Order of two Bloch levels at k = (1, 0, 1/2) in a base-centred orthorhombic lattice with space group Ccce

A particle in the infinite continuum has H = −∇² + V, with

V = −2 C₁ − 2 C₂
C₁ = cos x sin y sin z
C₂ = sin x cos y sin 2z

The coordinates are the phases bᵢ·r of the conventional cell's reciprocal basis, so ∇² = ∂x² + 1.5∂y² + 2∂z², with energies in units of ħ²b₁²/2m. Reciprocal vectors G = (h, j, l) have integer entries with h + j even, and |G|² = h² + 1.5j² + 2l².

At Bloch vector k = (1, 0, 1/2), sector A is even under (x, y, z) → (−x, y, −z + π) and (−x + π, −y, z). Sector B is even under (x + π, −y, −z + π), and odd under (−x + π, −y, z). Bound their lowest levels, E_A and E_B, and Δ = E_B − E_A.

Bounds are rounded outwards (lower ones down, upper ones up). Percentages and bounds on Δ come from the printed numbers.

Term by term V ≥ −(2×1 + 2×1) = −4, and subdividing the cell proves V ≥ v = −2.01.

Sector A has symmetrized waves of kinetic energy 1.5, 2, 5.5, …, of which 16 are needed.

function | kinetic energy t | mean square
f₁ = sin x cos(z/2) − sin x sin(z/2) | 1.5 | 1/2
f₂ = cos(2x + y) cos(z/2) + cos(2x − y) sin(z/2) | 6 | 1/2
f₃ = cos(2x + y) sin(z/2) + cos(2x − y) cos(z/2) | 6 | 1/2
f₄ = cos y cos(3z/2) − cos y sin(3z/2) | 6 | 1/2
f₅ = sin(x + 2y) sin(z/2) − sin(x − 2y) cos(z/2) | 7.5 | 1/2
f₆ = sin(x + 2y) cos(z/2) − sin(x − 2y) sin(z/2) | 7.5 | 1/2
f₇ = cos(2x + y) cos(3z/2) − cos(2x − y) sin(3z/2) | 10 | 1/2
f₈ = cos(2x + y) sin(3z/2) − cos(2x − y) cos(3z/2) | 10 | 1/2
f₉ = cos y cos(5z/2) + cos y sin(5z/2) | 14 | 1/2
f₁₀ = cos(2x + y) cos(5z/2) + cos(2x − y) sin(5z/2) | 18 | 1/2
f₁₁ = cos(2x + y) sin(5z/2) + cos(2x − y) cos(5z/2) | 18 | 1/2
f₁₂ = sin(x + 2y) sin(5z/2) − sin(x − 2y) cos(5z/2) | 19.5 | 1/2
f₁₃ = sin(x + 2y) cos(5z/2) − sin(x − 2y) sin(5z/2) | 19.5 | 1/2
f₁₄ = sin x cos(7z/2) + sin x sin(7z/2) | 25.5 | 1/2
f₁₅ = sin(x + 2y) sin(7z/2) + sin(x − 2y) cos(7z/2) | 31.5 | 1/2
f₁₆ = sin(x + 2y) cos(7z/2) + sin(x − 2y) sin(7z/2) | 31.5 | 1/2

C₁f₁ = (1/8) f₂ − (1/8) f₃ − (1/8) f₇ − (1/8) f₈
C₂f₁ = −(1/4) f₄ + (1/8) f₇ − (1/8) f₈ + (1/4) f₉ − (1/8) f₁₀ − (1/8) f₁₁
Vf₁ = −0.25 f₂ + 0.25 f₃ + 0.5 f₄ + 0.5 f₈ − 0.5 f₉ + 0.25 f₁₀ + 0.25 f₁₁
C₁f₄ = −(1/8) f₅ − (1/8) f₆ + (1/8) f₁₂ + (1/8) f₁₃
C₂f₄ = −(1/4) f₁ + (1/8) f₅ − (1/8) f₆ + (1/4) f₁₄ + (1/8) f₁₅ + (1/8) f₁₆
Vf₄ = 0.5 f₁ + 0.5 f₆ − 0.25 f₁₂ − 0.25 f₁₃ − 0.5 f₁₄ − 0.25 f₁₅ − 0.25 f₁₆

So f₁ has energy θ = 1.5, and squared couplings (after normalization) w₂ = 0.25² = 0.0625, w₃ = 0.25² = 0.0625, w₄ = 0.5² = 0.25, w₈ = 0.5² = 0.25, w₉ = 0.5² = 0.25, w₁₀ = 0.25² = 0.0625 and w₁₁ = 0.25² = 0.0625. Orthogonal to f₁ and f₄, H ≥ t + v ≥ 2 − 2.01 = −0.01. So E = −0.02 is a lower bound if the Schur complement of H − E on f₁ and f₄ is nonnegative. Each other function lowers that by at most the product of its couplings over t + v − E, which leaves 1/2 × [[a, b], [b, c]], with
a = 1.52 − 0.125/4.01 − 0.25/8.01 − 0.25/12.01 − 0.125/16.01 ≥ 1.428
c = 6.02 − 0.25/5.51 − 0.125/17.51 − 0.25/23.51 − 0.125/29.51 ≥ 5.952
b = 0.5
As a > 0 and ac ≥ b², E_A ≥ −0.02. From above, f₁ + u f₄ has energy (1.5 + u + 6 u²)/(1 + u²), and u = −0.11 gives E_A ≤ 1.45.

Sector B starts at t = 1.5, 2, 5.5, …, of which 16 are needed.

function | t | mean square
g₁ = cos x cos(z/2) − cos x sin(z/2) | 1.5 | 1/2
g₂ = sin y cos(z/2) − sin y sin(z/2) | 2 | 1/2
g₃ = cos x cos(3z/2) + cos x sin(3z/2) | 5.5 | 1/2
g₄ = sin(2x + y) sin(z/2) + sin(2x − y) cos(z/2) | 6 | 1/2
g₅ = sin(2x + y) cos(z/2) + sin(2x − y) sin(z/2) | 6 | 1/2
g₆ = sin y cos(3z/2) + sin y sin(3z/2) | 6 | 1/2
g₇ = cos(x + 2y) cos(z/2) − cos(x − 2y) sin(z/2) | 7.5 | 1/2
g₈ = cos(x + 2y) sin(z/2) − cos(x − 2y) cos(z/2) | 7.5 | 1/2
g₉ = sin(2x + y) sin(3z/2) − sin(2x − y) cos(3z/2) | 10 | 1/2
g₁₀ = sin(2x + y) cos(3z/2) − sin(2x − y) sin(3z/2) | 10 | 1/2
g₁₁ = cos(x + 2y) cos(3z/2) + cos(x − 2y) sin(3z/2) | 11.5 | 1/2
g₁₂ = cos(x + 2y) sin(3z/2) + cos(x − 2y) cos(3z/2) | 11.5 | 1/2
g₁₃ = sin(2x + y) sin(5z/2) + sin(2x − y) cos(5z/2) | 18 | 1/2
g₁₄ = sin(2x + y) cos(5z/2) + sin(2x − y) sin(5z/2) | 18 | 1/2
g₁₅ = cos(x + 2y) cos(5z/2) − cos(x − 2y) sin(5z/2) | 19.5 | 1/2
g₁₆ = cos(x + 2y) sin(5z/2) − cos(x − 2y) cos(5z/2) | 19.5 | 1/2

C₁g₁ = −(1/4) g₂ + (1/8) g₄ − (1/8) g₅ + (1/4) g₆ + (1/8) g₉ + (1/8) g₁₀
C₂g₁ = (1/8) g₉ − (1/8) g₁₀ + (1/8) g₁₃ + (1/8) g₁₄
Vg₁ = 0.5 g₂ − 0.25 g₄ + 0.25 g₅ − 0.5 g₆ − 0.5 g₉ − 0.25 g₁₃ − 0.25 g₁₄
C₁g₂ = −(1/4) g₁ + (1/4) g₃ + (1/8) g₇ − (1/8) g₈ − (1/8) g₁₁ − (1/8) g₁₂
C₂g₂ = (1/8) g₁₁ − (1/8) g₁₂ − (1/8) g₁₅ − (1/8) g₁₆
Vg₂ = 0.5 g₁ − 0.5 g₃ − 0.25 g₇ + 0.25 g₈ + 0.5 g₁₂ + 0.25 g₁₅ + 0.25 g₁₆

Here θ = 1.5, and w₂ = 0.5² = 0.25, w₄ = 0.25² = 0.0625, w₅ = 0.25² = 0.0625, w₆ = 0.5² = 0.25, w₉ = 0.5² = 0.25, w₁₃ = 0.25² = 0.0625 and w₁₄ = 0.25² = 0.0625. Keeping g₁ and g₂, with E = 1.02 below 5.5 − 2.01:
a = 0.48 − 0.375/2.97 − 0.25/6.97 − 0.125/14.97 ≥ 0.309
c = 0.98 − 0.25/2.47 − 0.125/4.47 − 0.25/8.47 − 0.125/16.47 ≥ 0.813
b = 0.5
As a > 0 and ac ≥ b², E_B ≥ 1.02. From above, g₁ + u g₂ has energy (1.5 + u + 2 u²)/(1 + u²), and u = −0.62 gives E_B ≤ 1.20.

So far −0.43 ≤ Δ ≤ 1.22, which leaves the order open. Now let P project on a sector's n functions of least kinetic energy, listed above or not. Ritz's upper bound ignores the rest. Schur's lower bound keeps the couplings to them, but lowers V to −2.01 among them. Aronszajn's lowers W = V + 2.01 ≥ 0 to WP(PWP)⁻¹PW, and also bounds the second level, which Temple's inequality needs.

sector | n | Ritz (upper) | Schur | Aronszajn | Temple | (upper − best lower)/splitting | time
A | 1 | 1.50 | −0.02 | −0.02 | no bound | 529% | 4 ms
A | 3 | 1.50 | 1.29 | 1.31 | −1.50 | 66% | 4 ms
A | 8 | 1.418 | 1.348 | 1.351 | −0.055 | 23% | 5 ms
A | 19 | 1.3693 | 1.3602 | 1.3604 | 1.0892 | 3.1% | 6 ms
A | 43 | 1.36142 | 1.36127 | 1.36127 | 1.35231 | 0.052% | 10 ms
A | 97 | 1.361295 | 1.361283 | 1.361283 | 1.360349 | 0.0042% | 24 ms
A | 218 | 1.36128433 | 1.36128432 | 1.36128432 | 1.36128334 | 3.5×10⁻⁶% | 0.1 s
B | 1 | 1.50 | −0.18 | −0.05 | no bound | 540% | 4 ms
B | 3 | 1.18 | 1.02 | 1.04 | 0.46 | 49% | 4 ms
B | 8 | 1.109 | 1.066 | 1.067 | 0.763 | 15% | 4 ms
B | 19 | 1.0811 | 1.0731 | 1.0733 | 0.9697 | 2.7% | 5 ms
B | 43 | 1.074090 | 1.074019 | 1.074020 | 1.072202 | 0.024% | 8 ms
B | 97 | 1.0740258 | 1.0740237 | 1.0740238 | 1.0739407 | 0.00070% | 21 ms

Hence −0.28726053 ≤ Δ ≤ −0.28725852, and B is lower. Among all the levels at this k (uncertified), E_A is shared by bands 3 and 4 and E_B is shared by bands 1 and 2.

First-order perturbation theory gives Δ = 0, missing the splitting. Second order gives 1.5 − 0.375/4.5 − 0.25/8.5 − 0.25/12.5 − 0.125/16.5 ≈ 1.35968 for A, which is provably too low, by about 0.56% of |Δ|. For B it gives 1.5 − 0.25/0.5 − 0.375/4.5 − 0.25/8.5 − 0.125/16.5 ≈ 0.87968, which is provably too low, by about 68% of |Δ|.

Against E_A ≈ 1.3613, at n = 8 the Ritz value, 1.4177, is 0.0564 too high and the Schur bound, 1.3482, is 0.0131 too low. The omitted part of the state has mean kinetic energy 12 and mean potential −0.1 (uncertified), where the bound assumes −2.01. Giving every omitted function the least of their kinetic energies, 9.5, makes the Schur bound 1.3158, which multiplies its error by 3.5. Using the floor −4 instead makes the Schur bound 1.3259, which multiplies its error by 2.7.